What an optimal P, Q and G certificate looks like

Example 1: the radical AlHN (SMILES [NH]=[Al]), in 6-31G

The radical AlHN (SMILES [NH]=[Al]). Its nuclei are fixed at these points, in Å:
N 0.124 −1.016 0
Al −0.019 0.678 0
H −0.62 −1.703 0
We keep 9 electrons in 18 localized ROHF/6-31G orbitals of the doublet, and freeze 12 core electrons. Filled in Hartree–Fock: 1 = pz(N), 2 = σ(N–Al), 3 = σ(N–H), 4 = s(Al). Half filled: 5 = p(N). Empty: 6 = σ*(N–Al), 7 = σ*(N–H), 8 = p(Al), 9 = pz(Al). Outer (empty, and beyond the valence shells): 10–13 = s, px, py, pz on N; 14–17 = s, px, py, pz on Al; 18 = s on H.

H is the Hamiltonian in these orbitals, defined by its integrals rounded to doubles, and E₀ is its lowest doublet energy, in this finite basis and not the continuum. Energies are in millihartree, measured from the Hartree–Fock energy, rounded to −296.83932 hartree. Hartree–Fock means the solution that our iterations reach, which need not be the lowest. Bounds are proved, rounding errors included, and other numbers are only computed. The bounds are rounded outwards, and the windows between them come from the printed numbers. A solve can stop short of its optimum, usually by under 0.1 millihartree, so two solves of the same program can differ slightly.

A lower bound L comes from a semidefinite program that writes H − L as a sum of squares, plus terms that vanish at this electron number and spin. The P, Q and G conditions supply the squares O†O in which O is a sum of terms a_p a_q (P), of terms a†_p a†_q (Q), or of terms a†_p a_q and a constant (G). We take the state with S_z = S.

An upper bound comes from a trial state, for which we try two or more choices of orbitals and starting point, suggested by a rough solve of a larger program that also has squares of cubic operators, and keep the most promising. Apart from the bound, we compute the state's second-order perturbation correction, from a random sample of its terms if there are too many to sum.

A selected-CI trial state of about 1 million determinants in natural orbitals gives E₀ ≤ −156.0, and second-order perturbation theory would lower its energy by 0.04. P, Q and G give E₀ ≥ −196.4, so the window between the bounds is 40.4 wide.

Each condition splits into blocks by the spin of O. Orbitals are numbered as above, with their spins. Every term of G has its Hartree–Fock mean subtracted. A block's weight is the sum of its squared coefficients, its rank counts its orthogonal squares that weigh over 1 millihartree, and its slack is the mean of its squares in the trial state. The slacks add up to the window, apart from rounding.
block | rank | weight | slack
same-spin P | 156 | 11000 | 3.30
opposite-spin P | 179 | 15000 | 6.33
same-spin Q | 2 | 47 | 0.16
opposite-spin Q | 8 | 720 | 2.78
spin-conserving G | 104 | 16000 | 22.64
spin-flip G | 83 | 4500 | 5.00

Let Z be a block's Gram matrix, so that its squares sum to Σ Z_AB A†B over its terms A and B. A term's weight is Z_AA. Completing the square on A splits off Z_AA O†O, with O = Σ_B (Z_AB/Z_AA) B. The bound is tight only if O nearly annihilates the ground state. If Hartree–Fock dominates that state, O is built mostly of terms that annihilate Hartree–Fock, and uses the other terms X to cancel what correlation leaves. If X is nearly orthogonal to the rest of those, its best coefficient is about −Σ_B c_B ⟨X†B⟩/⟨X†X⟩, where the c_B are the coefficients of the terms that annihilate Hartree–Fock. Below, means are in the trial state, in thousandths.

Same-spin P. Here are some of its heaviest terms.
term | orbitals | weight
a18↓ a3↓ | outer s(H) and σ(N–H) | 340
a18↑ a3↑ | outer s(H) and σ(N–H) | 310
a13↓ a1↓ | outer pz(N) and pz(N) | 230
a13↑ a1↑ | outer pz(N) and pz(N) | 200
a10↑ a5↑ | outer s(N) and p(N) | 190
a10↓ a2↓ | outer s(N) and σ(N–Al) | 190
a10↑ a1↑ | outer s(N) and pz(N) | 180
a10↓ a1↓ | outer s(N) and pz(N) | 170

Complete the square on a18↓ a3↓. Its largest terms are these.
term B | orbitals | coefficient | ⟨B†B⟩
a18↓ a3↓ | outer s(H) and σ(N–H) | 1.00 | 0.20
a7↓ a3↓ | σ*(N–H) and σ(N–H) | 0.47 | 1.8
a10↓ a3↓ | outer s(N) and σ(N–H) | −0.19 | 1.8
a18↓ a2↓ | outer s(H) and σ(N–Al) | −0.13 | 1.1
a18↓ a7↓ | outer s(H) and σ*(N–H) | −0.10 | 0.033
a18↓ a5↓ | outer s(H) and p(N) | −0.09 | 0.45
a6↓ a3↓ | σ*(N–Al) and σ(N–H) | −0.08 | 10.2
a12↓ a2↓ | outer py(N) and σ(N–Al) | 0.08 | 1.2
With only the terms that annihilate Hartree–Fock, ⟨O†O⟩ would be 0.26. With all its terms it is 0.25.

Complete the square on a10↓ a2↓. Its largest terms are these.
term B | orbitals | coefficient | ⟨B†B⟩
a10↓ a2↓ | outer s(N) and σ(N–Al) | 1.00 | 0.94
a13↓ a1↓ | outer pz(N) and pz(N) | 0.69 | 0.69
a12↓ a2↓ | outer py(N) and σ(N–Al) | 0.54 | 1.2
a6↓ a2↓ | σ*(N–Al) and σ(N–Al) | −0.49 | 4.5
a11↓ a5↓ | outer px(N) and p(N) | 0.46 | 0.29
a11↓ a2↓ | outer px(N) and σ(N–Al) | 0.42 | 2.1
a7↓ a3↓ | σ*(N–H) and σ(N–H) | −0.28 | 1.8
With only the terms that annihilate Hartree–Fock, ⟨O†O⟩ would be 0.44. With all its terms it is 0.44.

Opposite-spin P. Here are some of its heaviest terms.
term | orbitals | weight
a18↑ a18↓ | outer s(H) | 310
a18↑ a3↓ | outer s(H) and σ(N–H) | 240
a3↑ a18↓ | σ(N–H) and outer s(H) | 220
a10↑ a10↓ | outer s(N) | 180
a13↑ a13↓ | outer pz(N) | 180
a12↑ a12↓ | outer py(N) | 180
a11↑ a11↓ | outer px(N) | 170
a7↑ a18↓ | σ*(N–H) and outer s(H) | 150

Complete the square on a18↑ a18↓. The largest term of O that doesn't annihilate Hartree–Fock is X = a3↑ a3↓, for σ(N–H), with ⟨X†X⟩ = 973. The largest that do are these.
term B | orbitals | coefficient | ⟨B†B⟩ | ⟨X†B⟩
a18↑ a18↓ | outer s(H) | 1.00 | 0.51 | −21
a7↑ a7↓ | σ*(N–H) | 0.38 | 7.4 | −79
a3↑ a18↓ | σ(N–H) and outer s(H) | −0.26 | 0.56 | 4
a7↑ a18↓ | σ*(N–H) and outer s(H) | 0.25 | 0.099 | −8
a18↑ a7↓ | outer s(H) and σ*(N–H) | 0.22 | 0.093 | −7
a18↑ a3↓ | outer s(H) and σ(N–H) | −0.21 | 0.65 | 4
a3↑ a7↓ | σ(N–H) and σ*(N–H) | −0.18 | 5.2 | −12
a7↑ a3↓ | σ*(N–H) and σ(N–H) | −0.18 | 5.5 | 3
These suggest −(−1.00·21 − 0.38·79 − 0.26·4 − 0.25·8 − 0.22·7 − 0.21·4 + 0.18·12 − 0.18·3)/973 = 0.056 for the coefficient of X, and the certificate has 0.075.
With only the terms that annihilate Hartree–Fock, ⟨O†O⟩ would be 3.7. With all its terms it is 0.43.

Complete the square on a10↑ a10↓. The largest term of O that doesn't annihilate Hartree–Fock is X = a1↑ a1↓, for pz(N), with ⟨X†X⟩ = 891. The largest that do are these.
term B | orbitals | coefficient | ⟨B†B⟩ | ⟨X†B⟩
a10↑ a10↓ | outer s(N) | 1.00 | 0.29 | −8
a13↑ a13↓ | outer pz(N) | 0.38 | 1.3 | −32
a11↑ a11↓ | outer px(N) | 0.36 | 0.62 | −4
a7↑ a7↓ | σ*(N–H) | 0.26 | 7.4 | −10
a12↑ a12↓ | outer py(N) | 0.25 | 0.30 | −3
a6↑ a10↓ | σ*(N–Al) and outer s(N) | −0.18 | 0.36 | 5
These suggest −(−1.00·8 − 0.38·32 − 0.36·4 − 0.26·10 − 0.25·3 − 0.18·5)/891 = 0.029 for the coefficient of X, and the certificate has 0.088.
With only the terms that annihilate Hartree–Fock, ⟨O†O⟩ would be 6.3. With all its terms it is 1.7.

Same-spin Q. Here are some of its heaviest terms.
term | orbitals | weight
a†6↑ a†2↑ | σ*(N–Al) and σ(N–Al) | 16
a†7↑ a†3↑ | σ*(N–H) and σ(N–H) | 10

Complete the square on a†6↑ a†2↑. The largest term of O that doesn't annihilate Hartree–Fock is X = a†13↑ a†9↑, for outer pz(N) and pz(Al), with ⟨X†X⟩ = 922. The largest that do are these.
term B | orbitals | coefficient | ⟨B†B⟩ | ⟨X†B⟩
a†6↑ a†2↑ | σ*(N–Al) and σ(N–Al) | 1.00 | 6.4 | 0
a†7↑ a†3↑ | σ*(N–H) and σ(N–H) | 0.82 | 4.7 | 0
a†9↑ a†1↑ | pz(Al) and pz(N) | −0.74 | 8.9 | −27
a†8↑ a†5↑ | p(Al) and p(N) | −0.50 | 11.6 | 0
a†6↑ a†4↑ | σ*(N–Al) and s(Al) | 0.27 | 37.9 | 0
a†7↑ a†2↑ | σ*(N–H) and σ(N–Al) | 0.22 | 13.2 | 0
a†6↑ a†3↑ | σ*(N–Al) and σ(N–H) | 0.21 | 14.2 | 0
These suggest −(0.74·27)/922 = −0.022 for the coefficient of X, and the certificate has −0.037.
With only the terms that annihilate Hartree–Fock, ⟨O†O⟩ would be 12.4. With all its terms it is 10.0.

Opposite-spin Q. Here are some of its heaviest terms.
term | orbitals | weight
a†2↑ a†2↓ | σ(N–Al) | 160
a†3↑ a†3↓ | σ(N–H) | 150
a†1↑ a†1↓ | pz(N) | 52
a†5↑ a†5↓ | p(N) | 51
a†2↑ a†1↓ | σ(N–Al) and pz(N) | 33
a†1↑ a†2↓ | pz(N) and σ(N–Al) | 32
a†5↑ a†2↓ | p(N) and σ(N–Al) | 30
a†2↑ a†5↓ | σ(N–Al) and p(N) | 23

Complete the square on a†2↑ a†2↓. The largest term of O that doesn't annihilate Hartree–Fock is X = a†7↑ a†7↓, for σ*(N–H), with ⟨X†X⟩ = 981. The largest that do are these.
term B | orbitals | coefficient | ⟨B†B⟩ | ⟨X†B⟩
a†2↑ a†2↓ | σ(N–Al) | 1.00 | 4.0 | −14
a†1↑ a†1↓ | pz(N) | 0.42 | 11.4 | −10
a†5↑ a†5↓ | p(N) | 0.39 | 18.8 | −4
a†3↑ a†3↓ | σ(N–H) | 0.36 | 8.2 | −79
a†3↑ a†2↓ | σ(N–H) and σ(N–Al) | 0.14 | 1.6 | 12
These suggest −(−1.00·14 − 0.42·10 − 0.39·4 − 0.36·79 + 0.14·12)/981 = 0.047 for the coefficient of X, and the certificate has 0.074.
With only the terms that annihilate Hartree–Fock, ⟨O†O⟩ would be 11.6. With all its terms it is 6.4.

Spin-conserving G. Here are some of its heaviest terms.
term | orbitals | weight
a†3↓ a18↓ | outer s(H) → σ(N–H) | 450
a†3↑ a18↑ | outer s(H) → σ(N–H) | 390
a†3↓ a7↓ | σ*(N–H) → σ(N–H) | 390
a†3↑ a7↑ | σ*(N–H) → σ(N–H) | 340
a†1↑ a13↑ | outer pz(N) → pz(N) | 270
a†2↓ a10↓ | outer s(N) → σ(N–Al) | 250
a†1↓ a13↓ | outer pz(N) → pz(N) | 250
a†5↑ a11↑ | outer px(N) → p(N) | 220

Complete the square on a†3↓ a18↓. The largest term of O that doesn't annihilate Hartree–Fock is X = a†7↑ a3↑, for σ(N–H) → σ*(N–H), with ⟨X†X⟩ = 982. The largest that do are these.
term B | orbitals | coefficient | ⟨B†B⟩ | ⟨X†B⟩
a†3↓ a18↓ | outer s(H) → σ(N–H) | 1.00 | 1.1 | −8
a†3↑ a18↑ | outer s(H) → σ(N–H) | 0.47 | 1.1 | 0
a†3↓ a7↓ | σ*(N–H) → σ(N–H) | 0.28 | 10.9 | −79
a†3↑ a3↑ | σ(N–H) | −0.17 | 15.3 | −3
a†7↑ a7↑ | σ*(N–H) | −0.15 | 13.6 | 3
a†3↓ a3↓ | σ(N–H) | −0.14 | 20.2 | −1
These suggest −(−1.00·8 − 0.28·79 + 0.17·3 − 0.15·3 + 0.14·1)/982 = 0.030 for the coefficient of X, and the certificate has 0.038.
With only the terms that annihilate Hartree–Fock, ⟨O†O⟩ would be 3.0. With all its terms it is 0.54.

Complete the square on a†2↓ a10↓. The largest term of O that doesn't annihilate Hartree–Fock is X = a†13↑ a1↑, for pz(N) → outer pz(N), with ⟨X†X⟩ = 932. The largest that do are these.
term B | orbitals | coefficient | ⟨B†B⟩ | ⟨X†B⟩
a†2↓ a10↓ | outer s(N) → σ(N–Al) | 1.00 | 1.4 | −14
a†2↑ a10↑ | outer s(N) → σ(N–Al) | 0.72 | 1.2 | −7
a†1↓ a13↓ | outer pz(N) → pz(N) | 0.63 | 5.6 | −32
a†1↑ a13↑ | outer pz(N) → pz(N) | 0.49 | 5.7 | 0
a†2↓ a6↓ | σ*(N–Al) → σ(N–Al) | −0.49 | 6.4 | 20
a†2↓ a12↓ | outer py(N) → σ(N–Al) | 0.47 | 0.53 | −5
a†5↓ a11↓ | outer px(N) → p(N) | 0.41 | 2.8 | −7
a†5↑ a11↑ | outer px(N) → p(N) | 0.40 | 3.3 | −13
These suggest −(−1.00·14 − 0.72·7 − 0.63·32 − 0.49·20 − 0.47·5 − 0.41·7 − 0.40·13)/932 = 0.064 for the coefficient of X, and the certificate has 0.124.
With only the terms that annihilate Hartree–Fock, ⟨O†O⟩ would be 96.2. With all its terms it is 2.7.

Spin-flip G. Here are some of its heaviest terms.
term | orbitals | weight
a†3↓ a18↑ | outer s(H) → σ(N–H) | 220
a†3↑ a18↓ | outer s(H) → σ(N–H) | 200
a†3↓ a7↑ | σ*(N–H) → σ(N–H) | 130
a†3↑ a7↓ | σ*(N–H) → σ(N–H) | 120
a†2↑ a12↓ | outer py(N) → σ(N–Al) | 81
a†1↑ a13↓ | outer pz(N) → pz(N) | 70
a†2↓ a12↑ | outer py(N) → σ(N–Al) | 69
a†3↑ a3↓ | σ(N–H) | 67

Complete the square on a†3↓ a18↑. The largest term of O that doesn't annihilate Hartree–Fock is X = a†7↓ a3↑, for σ(N–H) → σ*(N–H), with ⟨X†X⟩ = 979. The largest that do are these.
term B | orbitals | coefficient | ⟨B†B⟩ | ⟨X†B⟩
a†3↓ a18↑ | outer s(H) → σ(N–H) | 1.00 | 0.73 | 7
a†3↓ a7↑ | σ*(N–H) → σ(N–H) | 0.39 | 8.0 | 79
a†18↓ a18↑ | outer s(H) | −0.11 | 0.87 | 0
a†3↓ a12↑ | outer py(N) → σ(N–H) | −0.10 | 0.63 | 5
a†3↓ a11↑ | outer px(N) → σ(N–H) | −0.09 | 0.77 | 4
a†3↓ a6↑ | σ*(N–Al) → σ(N–H) | −0.08 | 1.0 | 3
a†5↓ a18↑ | outer s(H) → p(N) | −0.08 | 0.81 | −1
These suggest −(1.00·7 + 0.39·79 − 0.10·5 − 0.09·4 − 0.08·3 + 0.08·1)/979 = −0.038 for the coefficient of X, and the certificate has −0.048.
With only the terms that annihilate Hartree–Fock, ⟨O†O⟩ would be 2.7. With all its terms it is 0.31.

Complete the square on a†3↑ a18↓. The largest term of O that doesn't annihilate Hartree–Fock is X = a†7↑ a3↓, for σ(N–H) → σ*(N–H), with ⟨X†X⟩ = 974. The largest that do are these.
term B | orbitals | coefficient | ⟨B†B⟩ | ⟨X†B⟩
a†3↑ a18↓ | outer s(H) → σ(N–H) | 1.00 | 0.72 | 8
a†3↑ a7↓ | σ*(N–H) → σ(N–H) | 0.33 | 7.4 | 79
a†18↑ a18↓ | outer s(H) | −0.14 | 0.77 | 0
a†7↑ a18↓ | outer s(H) → σ*(N–H) | 0.11 | 1.2 | 3
a†3↑ a12↓ | outer py(N) → σ(N–H) | −0.09 | 0.34 | 3
a†12↑ a18↓ | outer s(H) → outer py(N) | 0.07 | 1.2 | 0
These suggest −(1.00·8 + 0.33·79 + 0.11·3 − 0.09·3)/974 = −0.035 for the coefficient of X, and the certificate has −0.040.
With only the terms that annihilate Hartree–Fock, ⟨O†O⟩ would be 1.9. With all its terms it is 0.24.

Example 2: Ni(NH₂)₂ (triplet), in 6-31G

The definitions and methods carry over from above, with every symbol now referring to this example.

Ni(NH₂)₂, bent to 120°. Its nuclei are fixed at these points, in Å:
Ni 0 0 0.376
N2 −1.55 0 −0.519
H3 −2.057 0.836 −0.812
H4 −2.057 −0.836 −0.812
N5 1.55 0 −0.519
H6 2.057 0.836 −0.812
H7 2.057 −0.836 −0.812
We keep 24 electrons in 42 localized ROHF/6-31G orbitals of the triplet, and freeze 22 core electrons. Filled in Hartree–Fock: 1 = dxy(Ni), 2 = dyz(Ni), 3 = d(Ni), 4 = σ(Ni–N2), 5 = σ(Ni–N5), 6 = p(N2), 7 = σ(N2–H3), 8 = σ(N2–H4), 9 = p(N5), 10 = σ(N5–H6), 11 = σ(N5–H7). Half filled: 12 = d′(Ni), 13 = dxz(Ni). Empty: 14 = s(Ni), 15 = σ*(N2–H3), 16 = σ*(N2–H4), 17 = σ*(N5–H6), 18 = σ*(N5–H7). Outer (empty, and beyond the valence shells): 19–30 = s, px, py, pz, px′, py′, pz′, dxy, dyz, dz², dxz, dx²−y² on Ni; 31–34 = s, px, py, pz on N2; 35 = s on H3; 36 = s on H4; 37–40 = s, px, py, pz on N5; 41 = s on H6; 42 = s on H7.

H is the Hamiltonian in these orbitals, defined by its integrals rounded to doubles, and E₀ is its lowest triplet energy, in this finite basis and not the continuum. Energies are in millihartree, measured from the Hartree–Fock energy, rounded to −1617.79176 hartree.

A selected-CI trial state of about 500,000 determinants in natural orbitals gives E₀ ≤ −372.9, and second-order perturbation theory would lower its energy by 45.0. P, Q and G give E₀ ≥ −570.8, so the window between the bounds is 197.9 wide.

block | rank | weight | slack
same-spin P | 664 | 37000 | 10.61
opposite-spin P | 790 | 43000 | 24.57
same-spin Q | 26 | 600 | 2.61
opposite-spin Q | 61 | 3200 | 13.04
spin-conserving G | 600 | 58000 | 129.84
spin-flip G | 446 | 15000 | 17.14

Same-spin P. Here are some of its heaviest terms.
term | orbitals | weight
a27↑ a2↑ | outer dyz(Ni) and dyz(Ni) | 560
a26↑ a1↑ | outer dxy(Ni) and dxy(Ni) | 540
a29↑ a13↑ | outer dxz(Ni) and dxz(Ni) | 540
a26↓ a1↓ | outer dxy(Ni) and dxy(Ni) | 520
a28↑ a3↑ | outer dz²(Ni) and d(Ni) | 450
a27↓ a2↓ | outer dyz(Ni) and dyz(Ni) | 450
a30↑ a12↑ | outer dx²−y²(Ni) and d′(Ni) | 440
a28↓ a3↓ | outer dz²(Ni) and d(Ni) | 380

Complete the square on a27↑ a2↑. Its largest terms are these.
term B | orbitals | coefficient | ⟨B†B⟩
a27↑ a2↑ | outer dyz(Ni) and dyz(Ni) | 1.00 | 0.27
a26↑ a1↑ | outer dxy(Ni) and dxy(Ni) | 0.24 | 0.37
a29↑ a13↑ | outer dxz(Ni) and dxz(Ni) | 0.23 | 0.62
a30↑ a12↑ | outer dx²−y²(Ni) and d′(Ni) | 0.16 | 0.87
a30↑ a3↑ | outer dx²−y²(Ni) and d(Ni) | −0.15 | 3.0
a28↑ a3↑ | outer dz²(Ni) and d(Ni) | 0.15 | 0.94
a19↑ a3↑ | outer s(Ni) and d(Ni) | −0.04 | 1.3
With only the terms that annihilate Hartree–Fock, ⟨O†O⟩ would be 0.23. With all its terms it is 0.23.

Complete the square on a30↑ a12↑. The largest term of O that doesn't annihilate Hartree–Fock is X = a12↑ a4↑, for d′(Ni) and σ(Ni–N2), with ⟨X†X⟩ = 975. The largest that do are these.
term B | orbitals | coefficient | ⟨B†B⟩ | ⟨X†B⟩
a30↑ a12↑ | outer dx²−y²(Ni) and d′(Ni) | 1.00 | 0.87 | 5
a28↑ a12↑ | outer dz²(Ni) and d′(Ni) | 0.32 | 3.1 | 0
a29↑ a13↑ | outer dxz(Ni) and dxz(Ni) | 0.31 | 0.62 | 0
a30↑ a3↑ | outer dx²−y²(Ni) and d(Ni) | −0.23 | 3.0 | 0
a27↑ a2↑ | outer dyz(Ni) and dyz(Ni) | 0.21 | 0.27 | 0
a28↑ a3↑ | outer dz²(Ni) and d(Ni) | 0.20 | 0.94 | 0
a26↑ a1↑ | outer dxy(Ni) and dxy(Ni) | 0.10 | 0.37 | 0
a30↑ a5↑ | outer dx²−y²(Ni) and σ(Ni–N5) | 0.07 | 3.8 | 0
These suggest −(1.00·5)/975 = −0.005 for the coefficient of X, and the certificate has −0.006.
With only the terms that annihilate Hartree–Fock, ⟨O†O⟩ would be 0.28. With all its terms it is 0.22.

Opposite-spin P. Here are some of its heaviest terms.
term | orbitals | weight
a2↑ a27↓ | dyz(Ni) and outer dyz(Ni) | 330
a1↑ a26↓ | dxy(Ni) and outer dxy(Ni) | 320
a36↑ a36↓ | outer s(H4) | 290
a3↑ a28↓ | d(Ni) and outer dz²(Ni) | 270
a12↑ a30↓ | d′(Ni) and outer dx²−y²(Ni) | 260
a13↑ a29↓ | dxz(Ni) and outer dxz(Ni) | 250
a29↑ a29↓ | outer dxz(Ni) | 230
a26↑ a1↓ | outer dxy(Ni) and dxy(Ni) | 230

Complete the square on a2↑ a27↓. The largest term of O that doesn't annihilate Hartree–Fock is X = a1↑ a1↓, for dxy(Ni), with ⟨X†X⟩ = 988. The largest that do are these.
term B | orbitals | coefficient | ⟨B†B⟩ | ⟨X†B⟩
a2↑ a27↓ | dyz(Ni) and outer dyz(Ni) | 1.00 | 3.6 | 0
a27↑ a2↓ | outer dyz(Ni) and dyz(Ni) | −0.79 | 3.4 | 0
a1↑ a26↓ | dxy(Ni) and outer dxy(Ni) | 0.24 | 3.7 | 10
a13↑ a29↓ | dxz(Ni) and outer dxz(Ni) | 0.23 | 0.97 | 0
a26↑ a1↓ | outer dxy(Ni) and dxy(Ni) | −0.19 | 3.3 | 1
a3↑ a30↓ | d(Ni) and outer dx²−y²(Ni) | −0.17 | 1.6 | 0
a12↑ a30↓ | d′(Ni) and outer dx²−y²(Ni) | 0.17 | 1.6 | 0
These suggest −(0.24·10 − 0.19·1)/988 = −0.002 for the coefficient of X, and the certificate has 0.006.
With only the terms that annihilate Hartree–Fock, ⟨O†O⟩ would be 0.47. With all its terms it is 0.60.

Complete the square on a26↑ a1↓. The largest term of O that doesn't annihilate Hartree–Fock is X = a1↑ a1↓, for dxy(Ni), with ⟨X†X⟩ = 988. The largest that do are these.
term B | orbitals | coefficient | ⟨B†B⟩ | ⟨X†B⟩
a1↑ a26↓ | dxy(Ni) and outer dxy(Ni) | −1.15 | 3.7 | 10
a26↑ a1↓ | outer dxy(Ni) and dxy(Ni) | 1.00 | 3.3 | 1
a2↑ a27↓ | dyz(Ni) and outer dyz(Ni) | −0.27 | 3.6 | 0
a3↑ a28↓ | d(Ni) and outer dz²(Ni) | −0.26 | 1.8 | 0
a13↑ a29↓ | dxz(Ni) and outer dxz(Ni) | −0.23 | 0.97 | 0
a27↑ a2↓ | outer dyz(Ni) and dyz(Ni) | 0.21 | 3.4 | 0
a28↑ a3↓ | outer dz²(Ni) and d(Ni) | 0.19 | 2.8 | 1
a29↑ a13↓ | outer dxz(Ni) and dxz(Ni) | 0.13 | 0.84 | 4
These suggest −(−1.15·10 + 1.00·1 + 0.19·1 + 0.13·4)/988 = 0.010 for the coefficient of X, and the certificate has 0.009.
With only the terms that annihilate Hartree–Fock, ⟨O†O⟩ would be 0.63. With all its terms it is 0.72.

Same-spin Q. Here are some of its heaviest terms.
term | orbitals | weight
a†12↓ a†1↓ | d′(Ni) and dxy(Ni) | 54
a†12↓ a†2↓ | d′(Ni) and dyz(Ni) | 52
a†12↑ a†1↑ | d′(Ni) and dxy(Ni) | 31
a†12↑ a†2↑ | d′(Ni) and dyz(Ni) | 30
a†2↓ a†1↓ | dyz(Ni) and dxy(Ni) | 28
a†13↑ a†3↑ | dxz(Ni) and d(Ni) | 22
a†14↑ a†4↑ | s(Ni) and σ(Ni–N2) | 19
a†3↓ a†2↓ | d(Ni) and dyz(Ni) | 17

Complete the square on a†12↓ a†1↓. The largest term of O that doesn't annihilate Hartree–Fock is X = a†30↓ a†26↓, for outer dx²−y²(Ni) and outer dxy(Ni), with ⟨X†X⟩ = 994. The largest that do are these.
term B | orbitals | coefficient | ⟨B†B⟩ | ⟨X†B⟩
a†12↓ a†1↓ | d′(Ni) and dxy(Ni) | 1.00 | 6.1 | −4
a†13↓ a†2↓ | dxz(Ni) and dyz(Ni) | 0.34 | 4.9 | 0
a†3↓ a†1↓ | d(Ni) and dxy(Ni) | −0.26 | 1.3 | 11
a†4↓ a†1↓ | σ(Ni–N2) and dxy(Ni) | 0.05 | 0.24 | −1
a†5↓ a†1↓ | σ(Ni–N5) and dxy(Ni) | 0.05 | 0.24 | −1
These suggest −(−1.00·4 − 0.26·11 − 0.05·1 − 0.05·1)/994 = 0.007 for the coefficient of X, and the certificate has 0.018.
With only the terms that annihilate Hartree–Fock, ⟨O†O⟩ would be 5.9. With all its terms it is 6.2.

Opposite-spin Q. Here are some of its heaviest terms.
term | orbitals | weight
a†7↑ a†7↓ | σ(N2–H3) | 170
a†4↑ a†4↓ | σ(Ni–N2) | 130
a†2↑ a†2↓ | dyz(Ni) | 120
a†9↑ a†9↓ | p(N5) | 110
a†1↑ a†1↓ | dxy(Ni) | 110
a†12↑ a†12↓ | d′(Ni) | 97
a†3↑ a†3↓ | d(Ni) | 72
a†2↑ a†12↓ | dyz(Ni) and d′(Ni) | 61

Complete the square on a†7↑ a†7↓. The largest term of O that doesn't annihilate Hartree–Fock is X = a†15↑ a†15↓, for σ*(N2–H3), with ⟨X†X⟩ = 987. The largest that do are these.
term B | orbitals | coefficient | ⟨B†B⟩ | ⟨X†B⟩
a†7↑ a†7↓ | σ(N2–H3) | 1.00 | 6.2 | −69
a†4↑ a†4↓ | σ(Ni–N2) | 0.22 | 4.1 | −11
a†8↑ a†8↓ | σ(N2–H4) | 0.21 | 6.2 | −8
a†6↑ a†6↓ | p(N2) | 0.21 | 6.3 | −9
a†4↑ a†7↓ | σ(Ni–N2) and σ(N2–H3) | 0.14 | 0.94 | 9
a†7↑ a†4↓ | σ(N2–H3) and σ(Ni–N2) | 0.13 | 0.97 | 8
a†8↑ a†7↓ | σ(N2–H4) and σ(N2–H3) | 0.07 | 1.1 | 6
These suggest −(−1.00·69 − 0.22·11 − 0.21·8 − 0.21·9 + 0.14·9 + 0.13·8 + 0.07·6)/987 = 0.073 for the coefficient of X, and the certificate has 0.111.
With only the terms that annihilate Hartree–Fock, ⟨O†O⟩ would be 8.6. With all its terms it is 4.9.

Spin-conserving G. Here are some of its heaviest terms.
term | orbitals | weight
a†2↑ a27↑ | outer dyz(Ni) → dyz(Ni) | 630
a†1↑ a26↑ | outer dxy(Ni) → dxy(Ni) | 620
a†13↑ a29↑ | outer dxz(Ni) → dxz(Ni) | 620
a†1↓ a26↓ | outer dxy(Ni) → dxy(Ni) | 560
a†3↑ a28↑ | outer dz²(Ni) → d(Ni) | 520
a†12↑ a30↑ | outer dx²−y²(Ni) → d′(Ni) | 500
a†2↓ a27↓ | outer dyz(Ni) → dyz(Ni) | 490
a†10↓ a41↓ | outer s(H6) → σ(N5–H6) | 430

Complete the square on a†2↑ a27↑. The largest term of O that doesn't annihilate Hartree–Fock is X = a†27↓ a2↓, for dyz(Ni) → outer dyz(Ni), with ⟨X†X⟩ = 993. The largest that do are these.
term B | orbitals | coefficient | ⟨B†B⟩ | ⟨X†B⟩
a†2↑ a27↑ | outer dyz(Ni) → dyz(Ni) | 1.00 | 4.3 | −31
a†2↓ a27↓ | outer dyz(Ni) → dyz(Ni) | 0.68 | 4.5 | 0
a†1↑ a26↑ | outer dxy(Ni) → dxy(Ni) | 0.52 | 4.1 | −21
a†3↑ a28↑ | outer dz²(Ni) → d(Ni) | 0.50 | 3.3 | −20
a†13↑ a29↑ | outer dxz(Ni) → dxz(Ni) | 0.50 | 4.0 | −21
a†12↑ a30↑ | outer dx²−y²(Ni) → d′(Ni) | 0.49 | 3.0 | −19
These suggest −(−1.00·31 − 0.52·21 − 0.50·20 − 0.50·21 − 0.49·19)/993 = 0.072 for the coefficient of X, and the certificate has 0.132.
With only the terms that annihilate Hartree–Fock, ⟨O†O⟩ would be 72.6. With all its terms it is 12.2.

Complete the square on a†13↑ a29↑. The largest term of O that doesn't annihilate Hartree–Fock is X = a†27↓ a2↓, for dyz(Ni) → outer dyz(Ni), with ⟨X†X⟩ = 993. The largest that do are these.
term B | orbitals | coefficient | ⟨B†B⟩ | ⟨X†B⟩
a†13↑ a29↑ | outer dxz(Ni) → dxz(Ni) | 1.00 | 4.0 | −21
a†3↑ a28↑ | outer dz²(Ni) → d(Ni) | 0.54 | 3.3 | −20
a†13↓ a29↓ | outer dxz(Ni) → dxz(Ni) | 0.52 | 1.1 | −1
a†1↑ a26↑ | outer dxy(Ni) → dxy(Ni) | 0.52 | 4.1 | −21
a†2↑ a27↑ | outer dyz(Ni) → dyz(Ni) | 0.51 | 4.3 | −31
a†12↑ a30↑ | outer dx²−y²(Ni) → d′(Ni) | 0.43 | 3.0 | −19
a†1↓ a26↓ | outer dxy(Ni) → dxy(Ni) | 0.36 | 4.5 | −18
a†2↓ a27↓ | outer dyz(Ni) → dyz(Ni) | 0.36 | 4.5 | 0
These suggest −(−1.00·21 − 0.54·20 − 0.52·1 − 0.52·21 − 0.51·31 − 0.43·19 − 0.36·18)/993 = 0.074 for the coefficient of X, and the certificate has 0.120.
With only the terms that annihilate Hartree–Fock, ⟨O†O⟩ would be 63.8. With all its terms it is 12.8.

Spin-flip G. Here are some of its heaviest terms.
term | orbitals | weight
a†2↑ a27↓ | outer dyz(Ni) → dyz(Ni) | 230
a†1↑ a26↓ | outer dxy(Ni) → dxy(Ni) | 210
a†8↑ a36↓ | outer s(H4) → σ(N2–H4) | 200
a†10↓ a41↑ | outer s(H6) → σ(N5–H6) | 200
a†3↑ a28↓ | outer dz²(Ni) → d(Ni) | 190
a†13↑ a29↓ | outer dxz(Ni) → dxz(Ni) | 180
a†12↑ a30↓ | outer dx²−y²(Ni) → d′(Ni) | 150
a†1↓ a26↑ | outer dxy(Ni) → dxy(Ni) | 120

Complete the square on a†2↑ a27↓. The largest term of O that doesn't annihilate Hartree–Fock is X = a†27↑ a2↓, for dyz(Ni) → outer dyz(Ni), with ⟨X†X⟩ = 990. The largest that do are these.
term B | orbitals | coefficient | ⟨B†B⟩ | ⟨X†B⟩
a†2↑ a27↓ | outer dyz(Ni) → dyz(Ni) | 1.00 | 1.1 | 31
a†3↑ a28↓ | outer dz²(Ni) → d(Ni) | 0.45 | 0.69 | 3
a†12↑ a30↓ | outer dx²−y²(Ni) → d′(Ni) | 0.43 | 0.31 | 3
a†1↑ a26↓ | outer dxy(Ni) → dxy(Ni) | 0.40 | 1.0 | 4
a†13↑ a29↓ | outer dxz(Ni) → dxz(Ni) | 0.35 | 0.17 | 4
a†12↑ a28↓ | outer dz²(Ni) → d′(Ni) | 0.32 | 0.22 | 1
a†2↑ a33↓ | outer py(N2) → dyz(Ni) | 0.08 | 0.037 | −3
a†2↑ a39↓ | outer py(N5) → dyz(Ni) | 0.08 | 0.037 | −3
These suggest −(1.00·31 + 0.45·3 + 0.43·3 + 0.40·4 + 0.35·4 + 0.32·1 − 0.08·3 − 0.08·3)/990 = −0.037 for the coefficient of X, and the certificate has −0.060.
With only the terms that annihilate Hartree–Fock, ⟨O†O⟩ would be 2.5. With all its terms it is 1.2.

Complete the square on a†13↑ a29↓. The largest term of O that doesn't annihilate Hartree–Fock is X = a†27↑ a2↓, for dyz(Ni) → outer dyz(Ni), with ⟨X†X⟩ = 990. The largest that do are these.
term B | orbitals | coefficient | ⟨B†B⟩ | ⟨X†B⟩
a†13↑ a29↓ | outer dxz(Ni) → dxz(Ni) | 1.00 | 0.17 | 4
a†3↑ a28↓ | outer dz²(Ni) → d(Ni) | 0.54 | 0.69 | 3
a†1↑ a26↓ | outer dxy(Ni) → dxy(Ni) | 0.47 | 1.0 | 4
a†2↑ a27↓ | outer dyz(Ni) → dyz(Ni) | 0.44 | 1.1 | 31
a†12↑ a30↓ | outer dx²−y²(Ni) → d′(Ni) | 0.30 | 0.31 | 3
These suggest −(1.00·4 + 0.54·3 + 0.47·4 + 0.44·31 + 0.30·3)/990 = −0.022 for the coefficient of X, and the certificate has −0.040.
With only the terms that annihilate Hartree–Fock, ⟨O†O⟩ would be 1.9. With all its terms it is 1.4.